Relaxation rate of a kinetically constrained three-state chain

In equilibrium the sites of an infinite chain independently hold 0, 1 or 2, with probabilities 1/4, 1/2 and 1/4. Site i is redrawn at rate 1 in the surroundings 0·0, 0·1, 1·0, 1·1, 2·0, 2·1, 2·2 (the dot is site i), and is frozen otherwise. Bound the generator's gap Δ.

All bounds are rounded outwards (lower ones down, upper ones up). The percentage width comes from the printed bounds, as does the percentage after “at least”, which is rounded down.

Minus the generator is H = Σhᵢ, where hᵢ = g(1 − average over site i), and the rate g depends on the context, which is written with a dot for that site. A site with 1 on its right is always mobile, so that string can spread to free any site, and only constants are invariant.

On 2 free sites (in parentheses) between fixed ones, the slowest blocks of H are
0(00,01,10,11,20,21,22)2 (and 1 more with this spectrum): [[3,0,−2,0,−1,0,0], [0,3,0,−2,0,−1,0], [−1,0,2,0,−1,0,0], [0,−1,0,2,0,−1,0], [−1,0,−2,0,6,−2,−1], [0,−1,0,−2,−1,5,−1], [0,0,0,0,−1,−2,3]]/4, characteristic polynomial x(x − 1)²(16x² − 32x + 13)(4x² − 8x + 1), eigenvalues 0, (2 − √3)/2, (4 − √3)/4, 1 (×2), (4 + √3)/4, …
2(00,01,02,10,11,12,20,21,22)2: [[3,0,0,−2,0,0,−1,0,0], [0,3,0,0,−2,0,0,−1,0], [0,0,3,0,0,−2,0,0,−1], [−1,0,0,2,0,0,−1,0,0], [0,−1,0,0,2,0,0,−1,0], [0,0,−1,0,0,2,0,0,−1], [−1,0,0,−2,0,0,6,−2,−1], [0,−1,0,0,−2,0,−1,5,−1], [0,0,−1,0,0,−2,−1,−2,6]]/4, characteristic polynomial x(x − 1)⁴(4x² − 8x + 1)², eigenvalues 0, (2 − √3)/2 (×2), 1 (×4), (2 + √3)/2 (×2)

A short certificate, checked exactly, is M = 0.4{h₁,h₂} + 0.43{h₂,h₃} + 0.17{h₃,h₄} + 0.5{h₁,h₃} + 0.5{h₂,h₄} + {h₁,h₄} + ΣᵢΣ_P aᵢ(P) Pᵢ ≥ 0, where h = ΣP, with one projector P for each context:
context | a₁, a₂, a₃, a₄ | 1 − Σa
0·0, 0·1 | 0.2, 0.3, 0.2, 0 | 0.3
1·0, 1·1 | 0.2, 0.32, 0.16, 0.02 | 0.3
2·0 | 0, 0.3, 0.3, 0.1 | 0.3
2·1 | 0.01, 0.3, 0.3, 0.09 | 0.3
2·2 | 0, 0.1, 0.45, 0.15 | 0.3
The anticommutators have total weight 1 at each distance up to 3, as in H², and farther terms commute and have products ≥ 0. So the translates of M add up to at most H² − 0.3H, and Δ ≥ 0.3.

Upper bounds. A test function Σₓe^(ikx)uₓ gives Δ ≤ f/S, its Dirichlet form over its variance, per site. Below, [w] is 1 where the string w occurs and 0 elsewhere. For u = [12] at k = π, f sums probability × rate × |change|² over one direction of each move that contributes: 1(2→0)0 1/32 × 1/4 × 1; 1(2→0)1 1/16 × 1/4 × 1; 1(2→1)0 1/32 × 1/2 × 1; 1(2→1)1 1/16 × 1/2 × 1; 2(1→0)2 1/32 × 1/4 × 1; 2(2→1)2 1/64 × 1/2 × 1. S is the Fourier sum of the covariances at all distances. The best few distinct bounds from each length of string, with k the best multiple of π/2 or π/3 for each u:
u | mean | covariance at distance 0, 1, … | k | S | f | Δ ≤
[0] | 1/4 | 3/16 | 0 | 3/16 | 39/256 | 13/16
[02] | 1/16 | 15/256, −1/256 | π | 17/256 | 3/64 | 12/17
[12] | 1/8 | 7/64, −1/64 | π | 9/64 | 11/128 | 11/18
[022] | 1/64 | 63/4096, −1/4096, −1/4096 | π | 63/4096 | 29/2048 | 58/63
[122] | 1/32 | 31/1024, −1/1024, −1/1024 | π | 31/1024 | 13/512 | 26/31
Optimizing u on 1, 2, 3, 4, 5 sites (2, 6, 18, 54, 162 parameters, 0.1 s) gives Δ ≤ 13/16, 0.464, 0.3629, 0.3568, 0.3566 at k = 0, π, π, π, π.

Lower bounds. Let εₘ be the least nonzero level of m consecutive terms with the worst fixed boundary. Terms more than 1 apart commute, so their products are ≥ 0, and ‖h‖ ≤ 1. Squaring the block and adding its translates, as Knabe did, then gives Δ ≥ (mεₘ − 1)/(m − 1), which no length below makes positive. More flexibly, a semidefinite program makes Σᵢⱼhᵢhⱼ/(m − |i − j|) − γΣhᵢ/m + Y⊗1 − 1⊗Y ≥ 0 on the block, where Y acts on the excited states of m − 1 terms, within each class of strings that they connect. Over all translates Y cancels and only distant products are missing, so H² ≥ γH and Δ ≥ γ.
m | largest matrix | εₘ ≥ | that boundary | unknowns in Y | γ | seconds
2 | 9 | 0.1339 | 0…2 | 21 | fails (≈ −0.63) | 0.02
3 | 27 | 0.0295 | 0…2 | 294 | 0.223 | 0.09
4 | 81 | 0.0329 | 0…2 | 3159 | 0.3554 | 7
5 | 243 | 0.0332 | 0…2 | – | not run | 0.2

What mattered at m = 3. Each version of that inequality is limited by a worst block state (uncertified), whose products at distance 0, 1, … add up to about the best γ, in units of its energy. With Y = 0 it has 10, 50, 40% of its energy on successive terms (averaged over degenerate states), whereas Y forces equal shares.
version | % of its energy in the leading contexts | products by distance | γ
Y = 0 | 2·2: 76, 2·1: 9, 2·0: 4, 1·1: 4, the rest: 7 | 1.000, −1.456, ≈0 | none
no products beyond distance 1 | 2·2: 97, 2·1: 1, 2·0: 1, the rest: 1 | 1.000, −1.563 | none
full | 2·2: 36, 2·1: 17, 1·1: 17, 2·0: 9, the rest: 21 | 1.000, −0.935, 0.158 | 0.223

So 0.3554 ≤ Δ ≤ 0.3566, a width of 0.34% of the upper bound. The level ε₅ ≤ 0.0333, with ≈0, 1, 16, 51, 32% of its energy on successive terms (averaged over its degenerate states), lies at least 90% below Δ: the ends put it inside the bulk gap.